The Neumann gap of a polyomino of 26 squares

· A B C · · ·
· · D E F · ·
G H I J K L M
N O P Q R S T
U · V W X · ·
· · · Y Z · ·

With ∂ψ/∂n = 0 on the boundary of these 26 unit squares, the continuum −∇² has λ₁ = 0. Bound λ₂. Where does the comparison with a graph lose?

Bounds are rounded outwards (lower ones down, upper ones up). Widths come from the printed bounds.

Let m be the mean of ψ on a square. Over adjacent pairs, Σ(m − m′)² ≤ ∫|∇ψ|², and the variance within the squares is at most ∫|∇ψ|²/π². Adding the variances between and within them gives 1/λ₂ ≤ 1/a + 1/π², where a is the gap of the squares' graph Laplacian.

Dropping BD, DI, FK, NO, OP, PQ, QR, RS, ST, VW, WX and YZ leaves a tree. Join every pair of squares by its path. By Cauchy–Schwarz, 26/a is at most the largest total length of the paths through one link.

link | smaller side | sizes | each side's summed distances to it | total length
IJ | GHINOPUV | 8, 18 | 15, 42 | 8×18 + 18×15 + 8×42 = 750
JK | KLMRSTXZ | 8, 18 | 14, 43 | 8×18 + 18×14 + 8×43 = 740
EJ | ABCDEF | 6, 20 | 8, 51 | 6×20 + 20×8 + 6×51 = 586
HI | GHNOU | 5, 21 | 7, 63 | 5×21 + 21×7 + 5×63 = 567
KL | LMST | 4, 22 | 4, 67 | 4×22 + 22×4 + 4×67 = 444
GH | GNU | 3, 23 | 3, 85 | 3×23 + 23×3 + 3×85 = 393
CE | ABC | 3, 23 | 3, 73 | 3×23 + 23×3 + 3×73 = 357
KR | RXZ | 3, 23 | 3, 69 | 3×23 + 23×3 + 3×69 = 345
JQ | QWY | 3, 23 | 3, 59 | 3×23 + 23×3 + 3×59 = 315
GN | NU | 2, 24 | 1, 108 | 2×24 + 24×1 + 2×108 = 288
BC | AB | 2, 24 | 1, 96 | 2×24 + 24×1 + 2×96 = 264
RX | XZ | 2, 24 | 1, 92 | 2×24 + 24×1 + 2×92 = 256
LM | MT | 2, 24 | 1, 90 | 2×24 + 24×1 + 2×90 = 252
QW | WY | 2, 24 | 1, 82 | 2×24 + 24×1 + 2×82 = 236
IP | PV | 2, 24 | 1, 72 | 2×24 + 24×1 + 2×72 = 216
NU | U | 1, 25 | 0, 132 | 25 + 132 = 157
AB | A | 1, 25 | 0, 120 | 25 + 120 = 145
XZ | Z | 1, 25 | 0, 116 | 25 + 116 = 141
MT | T | 1, 25 | 0, 114 | 25 + 114 = 139
WY | Y | 1, 25 | 0, 106 | 25 + 106 = 131
PV | V | 1, 25 | 0, 96 | 25 + 96 = 121
LS | S | 1, 25 | 0, 92 | 25 + 92 = 117
HO | O | 1, 25 | 0, 90 | 25 + 90 = 115
DE | D | 1, 25 | 0, 78 | 25 + 78 = 103
EF | F | 1, 25 | 0, 78 | 25 + 78 = 103

So a ≥ 13/375 and λ₂ ≥ 0.0345. The full Laplacian has the diagonal (1, 3, 2, 3, 4, 2, 2, 3, 4, 4, 4, 3, 2, 3, 3, 4, 4, 4, 3, 2, 1, 2, 4, 3, 2, 2). With 0.195 taken off it, the pivots are 0.805, 1.56, 1.17, 1.81, 1.62, 1.19, 1.81, 2.25, 2.13, 1.35, 0.217, −1.80, 2.36, 2.57, 3.78, 8.15, 5.28, 3.91, 2.12, 0.377, 0.062, 1.29, 2.93, 1.31, 1.41, 0.016. Only L's is negative, so a > 0.195 and λ₂ ≥ 0.191. From above, try a bilinear ψ with these corner values:

  ·   2   2   1   0   ·   ·   ·
  ·   2   2   1  −2  −5   ·   ·
 18  15   7   1  −4  −8 −15 −17
 19  16   9   2  −5 −10 −15 −17
 21  19   6   0  −5  −9 −15 −17
 22  23   1  −2  −5  −6   ·   ·
  ·   ·   ·  −5  −5  −6   ·   ·

Summed from A to Z, ∫|∇ψ|² = (0 + 6 + 34 + 136 + 106 + 112 + 60 + 352 + 268 + 220 + 136 + 226 + 24 + 76 + 636 + 292 + 226 + 124 + 184 + 24 + 48 + 204 + 106 + 60 + 36 + 6)/6 = 617, ∫ψ² = (144 + 84 + 16 + 334 + 88 + 868 + 10434 + 5146 + 946 + 190 + 1708 + 5296 + 9228 + 12694 + 5934 + 796 + 256 + 1954 + 5494 + 9228 + 16278 + 156 + 376 + 1434 + 666 + 1092)/36 = 7570/3 and ∫ψ = −3/4. Without its mean, ψ gives λ₂ ≤ 0.245. On triangles of diameter h, Crouzeix–Raviart elements with Liu's correction, and conforming linear ones, give these lower and upper bounds:

h | edges | lower | upper | width/upper | time
1 | 171 | 0.206 | 0.245 | 16% | 20 ms
1/2 | 654 | 0.216 | 0.232 | 6.9% | 40 ms
1/4 | 2556 | 0.2207 | 0.2264 | 2.5% | 80 ms
1/8 | 10104 | 0.2223 | 0.2246 | 1.0% | 0.6 s (also bounding λ₃ to λ₆)

Test each step on an accurate normalized trial state, of energy 0.2234 (uncertified). Its Σ(m − m′)² is 0.194, which is 87% of that energy. Its means carry 98.3% of the norm, and their Rayleigh quotient on the graph is 0.197, against a ≈ 0.195. The largest jumps in m are 0.16 at OP, 0.15 at HI, 0.12 at NO and 0.12 at PQ.